The first gap of a non-separable three-dimensional optical lattice, without searching the zone

An atom in the infinite continuum has H = −(∂x² + 2∂y² + ∂z²) + V, of period 2π in each coordinate, with

V = −1.5 C₁ − C₂ − 1.5 C₃ − 0.2 C₄ − 0.4 C₅
C₁ = cos x
C₂ = cos y
C₃ = cos z
C₄ = cos x cos z
C₅ = cos 2x cos y

All quantities are dimensionless, and Eₙ(k) is the nth Bloch level. Bound Δ = min E₂(k) − max E₁(k).

Bounds are rounded outwards (lower ones down, upper ones up). Percentages and bounds on Δ come from the printed numbers.

First compare with separable potentials. For factors in [−1, 1], a product falls short of 1 by at most the sum of their shortfalls, and is at most the mean of their squares. Both bounds are exact at the origin:

−1 + cos x + cos z ≤ C₄ ≤ 1/2 + (1/4) cos 2x + (1/4) cos 2z
−1 + cos 2x + cos y ≤ C₅ ≤ 1/2 + (1/4) cos 4x + (1/4) cos 2y
V ≥ V₋ = −0.3 − 1.5 cos x − 0.05 cos 2x − 0.1 cos 4x − cos y − 0.1 cos 2y − 1.5 cos z − 0.05 cos 2z
V ≤ V₊ = 0.6 − 1.7 cos x − 0.4 cos 2x − 1.4 cos y − 1.7 cos z

Their bands are sums of one-dimensional bands, whose edges are periodic or antiperiodic levels. Leaving out the constants:

axis | V₋: band 1 starts above | V₋: band 2 starts above | V₊: band 1 ends below
x | −0.724 | 0.649 | −0.975
y | −0.236 | 0.941 | −0.302
z | −0.722 | 0.646 | −0.841

So E₁ ≤ 0.6 − 0.975 − 0.302 − 0.841 = −1.518 and, exciting along y, E₂ ≥ −0.3 − 0.724 + 0.941 − 0.722 = −0.805. That proves Δ ≥ 0.713.

Next put walls at x, y, z = ±π. Every Bloch state is allowed by free (Neumann) walls, and every state within hard (Dirichlet) walls obeys any Bloch condition. So at all k, E₂ is at least the second free level N₂, and E₁ at most the first hard level D₁. The box's states separate by parity. Term by term, V ≥ v = −(1.5×1 + 1×1 + 1.5×1 + 0.2×1 + 0.4×1) = −4.6.

The factor cosⁿ(x/2) vanishes on the walls, and has ⟨−∂x²⟩ = n²/(8n − 4) and ⟨cos hx⟩ = n!²/[(n − h)!(n + h)!]. The product with n = 3, 2 and 3 has kinetic energy 9/20 + 2/3 + 9/20, and ⟨C₁⟩ = 3/4, ⟨C₂⟩ = 2/3, ⟨C₃⟩ = 3/4, ⟨C₄⟩ = 9/16 and ⟨C₅⟩ = 1/5. So D₁ ≤ −1.542, which with the bound from V₋ gives Δ ≥ 0.737.

N₂ is the least of the second all-even free level and the other parities' lowest ones.

In large bases of sines and cosines, Ritz's method and a Schur complement, with V ≥ −4.6 on the omitted functions, give:

walls | first function | its energy | lowest level | second level
free | 1 | 0 | [−1.800, −1.799] | [0.550, 0.551]
free | sin(z/2) | 1 | [−0.366, −0.365] | –
free | sin(y/2) | 1 | [−0.55402, −0.55401] | –
free | sin(x/2) | 1 | [−0.262, −0.261] | –
free | sin(y/2) sin(z/2) | 2 | [0.875, 0.876] | –
free | sin(x/2) sin(z/2) | 1.95 | [1.079, 1.080] | –
free | sin(x/2) sin(y/2) | 2 | [0.789, 0.790] | –
free | sin(x/2) sin(y/2) sin(z/2) | 2.95 | [2.134, 2.135] | –
hard | cos(x/2) cos(y/2) cos(z/2) | −1.05 | [−1.63078, −1.63077] | –

So N₂ ≥ −0.55402, from the sin(y/2) level, D₁ ≤ −1.63077, and Δ ≥ 1.07675. Conversely, E₂ ≤ −0.55401 at k = (0, 1/2, 0) and E₁ ≥ −1.63078 at (1/2, 1/2, 1/2), so Δ ≤ 1.07677. Reflected in the walls, a box's states are Bloch states, and here the walls lose nothing within the precision. Smaller bases, with at least one function for each level, fall short of that upper bound on Δ as follows.

kinetic energy up to | free functions | N₂ ≥ | D₁ ≤ | Δ ≥ | relative shortfall | time
1 | 10 | −3.62 | −1.04 | −2.58 | 340% | 30 ms
2.5 | 26 | −2.12 | −1.04 | −1.08 | 200% | 0.2 s
5 | 59 | −0.79 | −1.58 | 0.79 | 27% | 66 ms
10 | 138 | −0.5547 | −1.6274 | 1.0727 | 0.38% | 36 ms
20 | 343 | −0.55402 | −1.63076 | 1.07674 | 0.0028% | 56 ms

Moving one pair of walls to 0 and 2π gives N₂ ≥ −1.792 and D₁ ≤ −0.049 for x; N₂ ≥ −1.648 and D₁ ≤ −0.533 for y; N₂ ≥ −1.791 and D₁ ≤ −0.202 for z. Each of these fails to separate the bands.